Local energies for Rydberg atoms with blockade on a graph of nine sites and 15 bonds

The bonds ⟨ij⟩ are 1–2, 1–3, 1–4, 2–5, 2–6, 2–7, 3–5, 3–6, 3–8, 4–5, 4–6, 4–9, 7–8, 7–9, 8–9. Each atom is 0 or 1 (excited, at energy δ), and bonded atoms are never both excited. Each allowed flip has amplitude −g. Enclose the lowest eigenvalue E₀ for
  (a) g = 2; δ = −3
  (b) g = 3; δ = 2

Bounds are rounded outwards (lower ones down, upper ones up). Percentages come from the rounded numbers as printed.

(a) No off-diagonal element is positive, so by Perron–Frobenius some ground state is nonnegative and has every symmetry. Up to the site permutations (1 5 6), (1 5), (2 3)(7 8) and (2 4)(7 9), the amplitudes (with their weights) are ψ₁ on 000000000 (1), ψ₂ on 100000000 (3), ψ₃ on 010000000 (3), ψ₄ on 000000100 (3), ψ₅ on 100010000 (3), ψ₆ on 100000100 (9), ψ₇ on 011000000 (3), ψ₈ on 010000010 (6), ψ₉ on 100011000 (1), ψ₁₀ on 100010100 (9), ψ₁₁ on 011100000 (1), ψ₁₂ on 011000001 (3), ψ₁₃ on 100011100 (3). The weight w counts the configurations that share an amplitude. H is symmetric for the squared norm Σ wψ², and ⟨H⟩ = Σ wψ(Hψ)/Σ wψ². On the amplitudes, H acts as
  (Hψ)₁ = −6ψ₂ − 6ψ₃ − 6ψ₄
  (Hψ)₂ = −2ψ₁ − 3ψ₂ − 4ψ₅ − 6ψ₆
  (Hψ)₃ = −2ψ₁ − 3ψ₃ − 4ψ₇ − 4ψ₈
  (Hψ)₄ = −2ψ₁ − 3ψ₄ − 6ψ₆ − 4ψ₈
  (Hψ)₅ = −4ψ₂ − 6ψ₅ − 2ψ₉ − 6ψ₁₀
  (Hψ)₆ = −2ψ₂ − 2ψ₄ − 6ψ₆ − 4ψ₁₀
  (Hψ)₇ = −4ψ₃ − 6ψ₇ − 2ψ₁₁ − 2ψ₁₂
  (Hψ)₈ = −2ψ₃ − 2ψ₄ − 6ψ₈ − 2ψ₁₂
  (Hψ)₉ = −6ψ₅ − 9ψ₉ − 6ψ₁₃
  (Hψ)₁₀ = −2ψ₅ − 4ψ₆ − 9ψ₁₀ − 2ψ₁₃
  (Hψ)₁₁ = −6ψ₇ − 9ψ₁₁
  (Hψ)₁₂ = −2ψ₇ − 4ψ₈ − 9ψ₁₂
  (Hψ)₁₃ = −2ψ₉ − 6ψ₁₀ − 12ψ₁₃
The row sums are −18, −15, −13, −15, −18, −14, −14, −12, −21, −17, −15, −15, −20, so E₀ ≥ −21 (Gershgorin).

For any positive ψ, the lowest level is a weighted average of the entry-by-entry ratios Hψ/ψ, as the overlap of ψ with that nonnegative ground state shows. So the least ratio is a lower bound (Barta), while ⟨H⟩ is an upper bound. ψ = (2, 3, 1, 2, 4, 2, 1, 1, 6, 3, 1, 1, 5) gives Hψ = (−36, −41, −15, −26, −66, −34, −14, −14, −108, −53, −15, −15, −90), with ratios of about −18, −13.67, −15, −13, −16.5, −17, −14, −14, −18, −17.67, −15, −15, −18. The least gives E₀ ≥ −18, and ⟨H⟩ = (−72 − 369 − 45 − 156 − 792 − 612 − 42 − 84 − 648 − 1431 − 15 − 45 − 1350)/(4 + 27 + 3 + 12 + 48 + 36 + 3 + 6 + 36 + 81 + 1 + 3 + 75) = −5661/335 ≤ −16.8985.

ψ = (5, 6, 2, 4, 11, 5, 2, 2, 20, 9, 2, 2, 17) gives Hψ = (−72, −102, −32, −60, −184, −86, −28, −28, −348, −157, −30, −30, −298), with ratios of about −14.4, −17, −16, −15, −16.73, −17.2, −14, −14, −17.4, −17.44, −15, −15, −17.53. The least gives E₀ ≥ −298/17 ≥ −17.5295, and ⟨H⟩ = (−360 − 1836 − 192 − 720 − 6072 − 3870 − 168 − 336 − 6960 − 12717 − 60 − 180 − 15198)/(25 + 108 + 12 + 48 + 363 + 225 + 12 + 24 + 400 + 729 + 4 + 12 + 867) ≤ −17.2036.

Hence −17.5295 ≤ E₀ ≤ −17.2036, a gap of 6.3% of the trial energy's depth below the best unsymmetrized configuration (at −12). Numerically (uncertified) E₀ ≈ −17.2851, so the lower bound has 75% of the slack.

(b) Now
  (Hψ)₁ = −9ψ₂ − 9ψ₃ − 9ψ₄
  (Hψ)₂ = −3ψ₁ + 2ψ₂ − 6ψ₅ − 9ψ₆
  (Hψ)₃ = −3ψ₁ + 2ψ₃ − 6ψ₇ − 6ψ₈
  (Hψ)₄ = −3ψ₁ + 2ψ₄ − 9ψ₆ − 6ψ₈
  (Hψ)₅ = −6ψ₂ + 4ψ₅ − 3ψ₉ − 9ψ₁₀
  (Hψ)₆ = −3ψ₂ − 3ψ₄ + 4ψ₆ − 6ψ₁₀
  (Hψ)₇ = −6ψ₃ + 4ψ₇ − 3ψ₁₁ − 3ψ₁₂
  (Hψ)₈ = −3ψ₃ − 3ψ₄ + 4ψ₈ − 3ψ₁₂
  (Hψ)₉ = −9ψ₅ + 6ψ₉ − 9ψ₁₃
  (Hψ)₁₀ = −3ψ₅ − 6ψ₆ + 6ψ₁₀ − 3ψ₁₃
  (Hψ)₁₁ = −9ψ₇ + 6ψ₁₁
  (Hψ)₁₂ = −3ψ₇ − 6ψ₈ + 6ψ₁₂
  (Hψ)₁₃ = −3ψ₉ − 9ψ₁₀ + 8ψ₁₃
The row sums are −27, −16, −13, −16, −14, −8, −8, −5, −12, −6, −3, −3, −4, so E₀ ≥ −27.

ψ = (6, 4, 2, 3, 3, 2, 1, 1, 3, 2, 1, 1, 2) gives Hψ = (−81, −46, −26, −36, −39, −25, −14, −14, −27, −15, −3, −3, −11), with ratios −13.5, −11.5, −13, −12, −13, −12.5, −14, −14, −9, −7.5, −3, −3, −5.5. The least gives E₀ ≥ −14, and ⟨H⟩ = (−486 − 552 − 156 − 324 − 351 − 450 − 42 − 84 − 81 − 270 − 3 − 9 − 66)/(36 + 48 + 12 + 27 + 27 + 36 + 3 + 6 + 9 + 36 + 1 + 3 + 12) = −1437/128 ≤ −11.2265.

ψ = (11, 6, 4, 5, 4, 3, 2, 2, 3, 2, 1, 1, 2) gives Hψ = (−135, −72, −49, −62, −47, −33, −22, −22, −36, −24, −12, −12, −11), with ratios of about −12.27, −12, −12.25, −12.4, −11.75, −11, −11, −11, −12, −12, −12, −12, −5.5. The least gives E₀ ≥ −62/5 = −12.4, and ⟨H⟩ = (−1485 − 1296 − 588 − 930 − 564 − 891 − 132 − 264 − 108 − 432 − 12 − 36 − 66)/(121 + 108 + 48 + 75 + 48 + 81 + 12 + 24 + 9 + 36 + 1 + 3 + 12) = −3402/289 ≤ −11.7716.

Hence −12.4 ≤ E₀ ≤ −11.7716, a gap of 5.3% of the trial energy's depth below the best unsymmetrized configuration (at 0). Numerically E₀ ≈ −11.8452, so the lower bound has 88% of the slack.